Proving the ground-state spin of two spin-1 ions joined by two ligands at 90° as the hopping varies

The cluster has eight orbitals and 12 electrons, with model parameters in eV:
- ions A and B: orbitals d₁ and d₂ at ε = −6.4; U = 5, J = 0.8
- ligands L and M: orbitals x and y at ε = −6; U = 4, J = 1.2
Each atom has Σ εᵢnᵢ + U Σ nᵢ↑nᵢ↓, plus Kanamori's (U − 5J/2)nᵢnⱼ − 2J Sᵢ·Sⱼ + J(c†ᵢ↑c†ᵢ↓cⱼ↓cⱼ↑ + h.c.) for each pair of its orbitals. The hopping −t Σσ (c†ᵢσ cⱼσ + h.c.) has t = 0.57 for A(d₁)–L(x), A(d₁)–L(y), B(d₁)–L(y), A(d₁)–M(x), A(d₁)–M(y) and B(d₁)–M(y); t = −0.57 for B(d₁)–L(x) and B(d₁)–M(x).

Let H(λ) be this Hamiltonian with every hopping multiplied by λ. E(S) is the finite model's lowest energy with 12 electrons and total spin S. Which spin is lowest at each point of 1.2 ≤ λ ≤ 2.4?

Lower bounds are rounded down, intervals where the spin is proved are rounded inwards, and those that contain a crossing outwards. Percentages come from the printed intervals.

Values on a grid prove nothing in between, but each E is a minimum of functions linear in λ, and so is concave. It therefore lies above the chord through any two lower bounds, between their points, and below the straight line ⟨H(λ)⟩ of any one trial state, whose slope is that state's hopping energy per unit λ. The lower bounds below come from verified Cholesky factorizations (the numbers of multiplets are 336 for S = 0 and 70 for S = 2; 1.0 s in all), and the lines from the lowest state at each point, rounded upwards.

λ | E(0) ≥ | line above E(0) | E(2) ≥ | line above E(2) | other spins ≥
1.2 | −45.7584 | −43.6114 − 1.789λ | −45.7813 | −43.5873 − 1.8282λ | −45.7663
1.5 | −46.3156 | −43.4411 − 1.9162λ | −46.3504 | −43.416 − 1.9562λ | −46.3277
1.8 | −46.9040 | −43.3025 − 2.0007λ | −46.9505 | −43.2805 − 2.0388λ | −46.9204
1.855 | −47.0272 | −39.6313 − 3.9869λ | −47.0630 | −43.2589 − 2.0506λ | −47.0652
1.86 | −47.0471 | −39.6283 − 3.9885λ | −47.0733 | −43.257 − 2.0516λ | −47.0802
1.87 | −47.0870 | −39.6224 − 3.9917λ | −47.0938 | −43.2532 − 2.0537λ | −47.1104
1.88 | −47.1269 | −39.6165 − 3.9948λ | −47.1143 | −43.2494 − 2.0557λ | −47.1406
1.89 | −47.1669 | −39.6107 − 3.9979λ | −47.1349 | −43.2456 − 2.0577λ | −47.1708
1.9 | −47.2069 | −39.6048 − 4.001λ | −47.1555 | −43.2419 − 2.0597λ | −47.2011
2.4 | −49.2409 | −39.3375 − 4.1263λ | −48.2055 | −43.0856 − 2.1332λ | −48.7413

The lines above E(0) from λ = 1.9 and 2.4 meet at λ ≈ 2.13328, at a height of −48.1401. The nearest rival chord, under the other spins, is at −47.9197 there and clears both ends too, so S = 0 on that whole interval. Between λ = 1.5 and 1.2, the chord under the other spins minus the line −43.416 − 1.9562λ above E(2) goes from 0.0226 to −0.00286, which gives S = 2 from 1.5 down to 1.234. Between λ = 2.4 and 1.9, the chord under the other spins minus the line −39.3375 − 4.1263λ above E(0) goes from 0.49932 to −0.02363, which gives S = 0 from 2.4 down to 1.923. The points were chosen one at a time, each near the middle of a long stretch that was still open. Using every interval's chords and the lines from its two ends, they decide this much:

point added | proved | share of the range left open
1.2 and 2.4 | S = 2 on (1.2, 1.22); S = 0 on (2.1, 2.4) | 73%
1.5 | S = 2 on (1.2, 1.52); S = 0 on (2.06, 2.4) | 45%
1.8 | S = 2 on (1.2, 1.82); S = 0 on (1.95, 2.4) | 11%
1.9 | S = 2 on (1.2, 1.838); S = 0 on (1.896, 2.4) | 4.8%
1.86 | S = 2 on (1.2, 1.848); S = 0 on (1.895, 2.4) | 3.9%
1.88 | S = 2 on (1.2, 1.848); S = 0 on (1.895, 2.4) | 3.9%
1.87 | S = 2 on (1.2, 1.848); S = 0 on (1.895, 2.4) | 3.9%
1.89 | S = 2 on (1.2, 1.848); S = 0 on (1.895, 2.4) | 3.9%
1.855 | S = 2 on (1.2, 1.85); S = 0 on (1.895, 2.4) | 3.8%

The quintet and the singlet cross somewhere in 1.850 ≤ λ ≤ 1.895. At λ = 1.87 their lines' slopes are −2.0537 and −3.9917, so raising λ favours the singlet.